A waveguide of width 2 with one bulge

x | 0 | 1 | 5 | 7 | 10 | 12 | 14 | 20
ceiling | 2 | 2 | 1 | 2 | 1 | 1 | 0 | −2
floor | 0 | −2 | −3 | −2 | −3 | −3 | −2 | −4

Two hard walls run straight between these heights, and level beyond them. Bound the eigenvalues λₙ of −∇² below the continuum.

Bounds are rounded outwards (lower ones down, upper ones up), and all levels with the potential V are rounded down. Gaps and percentages come from the printed numbers.

The continuum's edge is π²/4 = 2.467401. A cross-section of width w costs at least V = π²/w², so the lowest level of −f″ + Vf is a lower bound. Trial states f(x) times the local transverse ground state instead see W = V + (π²(a² + ab + b²)/3 + (a − b)²/4)/w², where a and b are the floor's and ceiling's slopes. So every level of −f″ + Wf is an upper bound (Born–Huang).

x | w | a, b | Ww²
0 to 1 | 2 to 4 | −2, 0 | 7π²/3 + 1 = 24.03
1 to 5 | 4 | −1/4, −1/4 | 17π²/16 = 10.49
5 to 7 | 4 | 1/2, 1/2 | 5π²/4 = 12.34
7 to 10 | 4 | −1/3, −1/3 | 10π²/9 = 10.97
10 to 12 | 4 | 0, 0 | π² = 9.870
12 to 14 | 4 to 2 | 1/2, −1/2 | 13π²/12 + 1/4 = 10.94
14 to 20 | 2 | −1/3, −1/3 | 10π²/9 = 10.97

At the energy edge − κ², the solution that decays on the left starts with f′/f = κ. By Sturm, a level lies lower exactly if f has a node or ends with f′/f < −κ. In unit steps, integrate with each step's least V at κ = 1.4, and with its largest W at κ = 1.3. The integration carries unrounded values.

to x | w there | least V | f′/f | largest W | f′/f
1 | 4 | 0.617 | 0.640 | 6.007 | 2.274
2 | 4 | 0.617 | 0.461 | 0.655 | 0.637
3 | 4 | 0.617 | 0.392 | 0.655 | 0.306
4 | 4 | 0.617 | 0.361 | 0.655 | 0.136
5 | 4 | 0.617 | 0.346 | 0.655 | 0.007
6 | 4 | 0.617 | 0.339 | 0.771 | 0.001
7 | 4 | 0.617 | 0.335 | 0.771 | −0.005
8 | 4 | 0.617 | 0.333 | 0.685 | −0.101
9 | 4 | 0.617 | 0.332 | 0.685 | −0.218
10 | 4 | 0.617 | 0.331 | 0.685 | −0.405
11 | 4 | 0.617 | 0.331 | 0.617 | −1.003
12 | 4 | 0.617 | 0.331 | 0.617 | node
13 | 3 | 0.617 | 0.331 | 1.216 | –
14 | 2 | 1.097 | 0.647 | 2.736 | –
15 | 2 | 2.467 | 1.339 | 2.742 | –
16 | 2 | 2.467 | 1.396 | 2.742 | –
17 | 2 | 2.467 | 1.400 | 2.742 | –
18 | 2 | 2.467 | 1.400 | 2.742 | –
19 | 2 | 2.467 | 1.400 | 2.742 | –
20 | 2 | 2.467 | 1.400 | 2.742 | –

The first ends above −1.4 with no node, so no level is below 0.5074. The second has a node, so λ₁ ≤ 0.7775. These and finer steps give these levels, where with V only the first is a bound:

step | levels with V | with W
1 | 0.6608, 0.7922, 1.008, 1.305, 1.672, 2.093 | 0.7562, 0.9091, 1.224, 1.644, 2.147
1/4 | 0.6651, 0.8087, 1.043, 1.363, 1.753, 2.186 | 0.7476, 0.8836, 1.171, 1.549, 1.998
1/32 | 0.6665, 0.8144, 1.056, 1.384, 1.783, 2.222 | 0.7454, 0.8776, 1.158, 1.526, 1.962, 2.4518

Cutting off a lead 1.5 widths down with a Robin wall of coefficient κ leaves a tail that costs at least its threshold minus κ². So λₙ is at least the smaller of that and the cut region's n-th level, which finite elements bound by Lehmann–Goerisch. The same functions, with tails that decay at the rate κ, give upper bounds. Binding is the edge minus the upper bound.

n | κ | lower | upper | binding/edge | gap/binding
1 | 1.322 | 0.717047 | 0.717050 | 70.9% | 0.00017%
2 | 1.267 | 0.859416 | 0.859418 | 65.2% | 0.00012%
3 | 1.16 | 1.12108 | 1.12109 | 54.6% | 0.00074%
4 | 0.9971 | 1.47283 | 1.47284 | 40.3% | 0.0010%
5 | 0.7837 | 1.85299 | 1.85300 | 24.9% | 0.0016%
6 | 0.4233 | 2.28812 | 2.28815 | 7.26% | 0.017%

Neumann cuts at x = 0 and 20 leave level 7 at or above 2.591, so exactly six levels lie below the edge. Of the binding energies of the first six, in steps of 1/32, V gives 103%, 103%, 105%, 109%, 111% and 137%, and W gives 98%, 99%, 97%, 95%, 82% and 9%.